Is Seidl's plan optimal for four electrons with a softened Coulomb repulsion?

On a continuous line, the unit cells from x = 0 to 7 have constant densities ρ = A 0.3, B 0.55, C 0.75, D 0.85, E 0.75, F 0.5, G 0.3. Pairs at distance d repel with w = 1/√(d² + 4). V is the least mean repulsion of any plan, a joint distribution of the 4 positions with density ρ.

Bounds on V are rounded outwards (lower ones down, upper ones up), and percentages come from the printed numbers. Numbers after “at least” are rounded down, and those after “within” up, as is the constant κ.

With ∫xρ = 13.9 and ∫x²ρ ≈ 59.73, the mean d² of a pair is at most (2/3)(59.73 − 193.21/4) ≈ 7.62, which would need a fixed centre of mass. As w is falling and convex in d², V ≥ 1.760.

The running totals of ρ are 0.3, 0.85, 1.6, 2.45, 3.2, 3.7, 4. Seidl's plan puts particles where they reach t, t + 1, t + 2 and t + 3, for t uniform in (0, 1), moving linearly through
t | positions | repulsion, at the unrounded positions
0 | 0, 2.2, 3.47, 4.73 | 1.935
0.2 | 0.67, 2.47, 3.71, 5 | 2.011
0.3 | 1, 2.6, 3.82, 5.2 | 2.038
0.45 | 1.27, 2.8, 4, 5.5 | 2.033
0.6 | 1.55, 3, 4.2, 5.8 | 2.028
0.7 | 1.73, 3.12, 4.33, 6 | 2.023
0.85 | 2, 3.29, 4.53, 6.5 | 1.979
1 | 2.2, 3.47, 4.73, 7 | 1.924
Integrating over t gives V ≤ 2.002043. The plan would be optimal if w were convex in d, but w is concave below d ≈ 1.41. The tangent at d = 2.55 stays under w down to 0, and using it on that stretch makes w convex and gives V ≥ 1.960440. The two differ because neighbours come within 1.20.

A plan on cell centres becomes a continuous one, with the same distances, when all particles slide together across their cells. This one gives V ≤ 2.020:
probability | cells | d | repulsion, rounded
0.05 | ACDF | 2, 3, 5, 1, 3, 2 | 0.3536 + 0.2774 + 0.1857 + 0.4472 + 0.2774 + 0.3536 = 1.8949
0.2 | ACEE | 2, 4, 4, 2, 2, 0 | 0.3536 + 0.2236 + 0.2236 + 0.3536 + 0.3536 + 0.5000 = 2.0080
0.05 | ADDF | 3, 3, 5, 0, 2, 2 | 0.2774 + 0.2774 + 0.1857 + 0.5000 + 0.3536 + 0.3536 = 1.9477
0.2 | BCEF | 1, 3, 4, 2, 3, 1 | 0.4472 + 0.2774 + 0.2236 + 0.3536 + 0.2774 + 0.4472 = 2.0264
0.2 | BDDF | 2, 2, 4, 0, 2, 2 | 0.3536 + 0.3536 + 0.2236 + 0.5000 + 0.3536 + 0.3536 = 2.1380
0.15 | BDDG | 2, 2, 5, 0, 3, 3 | 0.3536 + 0.3536 + 0.1857 + 0.5000 + 0.2774 + 0.2774 = 1.9477
0.15 | CCEG | 0, 2, 4, 2, 4, 2 | 0.5000 + 0.3536 + 0.2236 + 0.3536 + 0.2236 + 0.3536 = 2.0080

For a lower bound, take any plan and round each coordinate up or down at random, independently and without bias, to a mesh of spacing h. That adds a variance of h²/6 on average, so if w″ ≤ κ the repulsion rises by at most κh²/6 for each pair, or κh² in all. Here w″ peaks at d² = 6, and κ = 0.0253 suffices. Whatever the plan, each cell's weight goes equally to its ends, giving node occupations m. So for any potential u on the nodes, the rounded plan costs at least the mesh bound, Σmu + min(repulsion − Σu), minimized over all their configurations. For h = 1, with an optimal u rounded:
x = 0, 1, 2, 3, 4, 5, 6, 7: m = 0.15, 0.425, 0.65, 0.8, 0.8, 0.625, 0.4, 0.15; u = 0.013, 0.181, 0.387, 0.486, 0.474, 0.374, 0.166, 0
Rounded down, Σmu is 1.3985 and the minimum is 0.5870, with particles at 2, 2, 4 and 5.

Finer meshes, with upper bounds from sliding plans across cells of side h (the best of which stands for V in gap/V), give
h | nodes | mesh bound | κh², rounded up | V ≥ | V ≤ | gap/V | time
1 | 8 | 1.985 | 0.026 | 1.959 | 2.020 | 3.1% | 0.01 s
1/2 | 15 | 1.9942 | 0.0064 | 1.9878 | 2.0028 | 0.75% | 0.01 s
1/4 | 29 | 1.9969 | 0.0016 | 1.9953 | 1.9995 | 0.21% | 0.04 s
1/8 | 57 | 1.99765 | 0.00040 | 1.99725 | 1.99822 | 0.049% | 0.5 s
1/16 | 113 | 1.997805 | 0.000099 | 1.997706 | 1.997945 | 0.012% | 5 s

In the finest mesh plan, particles can coincide, and the centre of mass has variance 0.14, against 0.25 in Seidl's. A particle's mean distance to its nearest neighbour, by its cell, is (uncertified)
cell | A | B | C | D | E | F | G
Seidl's plan | 1.90 | 1.46 | 1.24 | 1.23 | 1.24 | 1.49 | 1.97
mesh plan | 2.08 | 1.63 | 0.84 | 0.88 | 0.84 | 1.68 | 2.15

The best of these bounds are 1.997706 ≤ V ≤ 1.997945, so Seidl's plan is too high by at least 0.20%. Changing the range in w = 1/√(d² + s), and taking the better of the mesh h = 1/8 and the bounds from Seidl's plan:
s | V ≥ | V ≤ | Seidl's plan | which is
0.25 | 2.9233 | 2.9234 | 2.9234 | optimal, as the tangent at d = 0.64 leaves w unchanged at all its distances
1 | 2.61275 | 2.61308 | 2.61308 | within 0.013%, but not proved optimal
9 | 1.56397 | 1.56441 | 1.57371 | too high by at least 0.59%
36 | 0.91737 | 0.91748 | 0.92184 | too high by at least 0.47%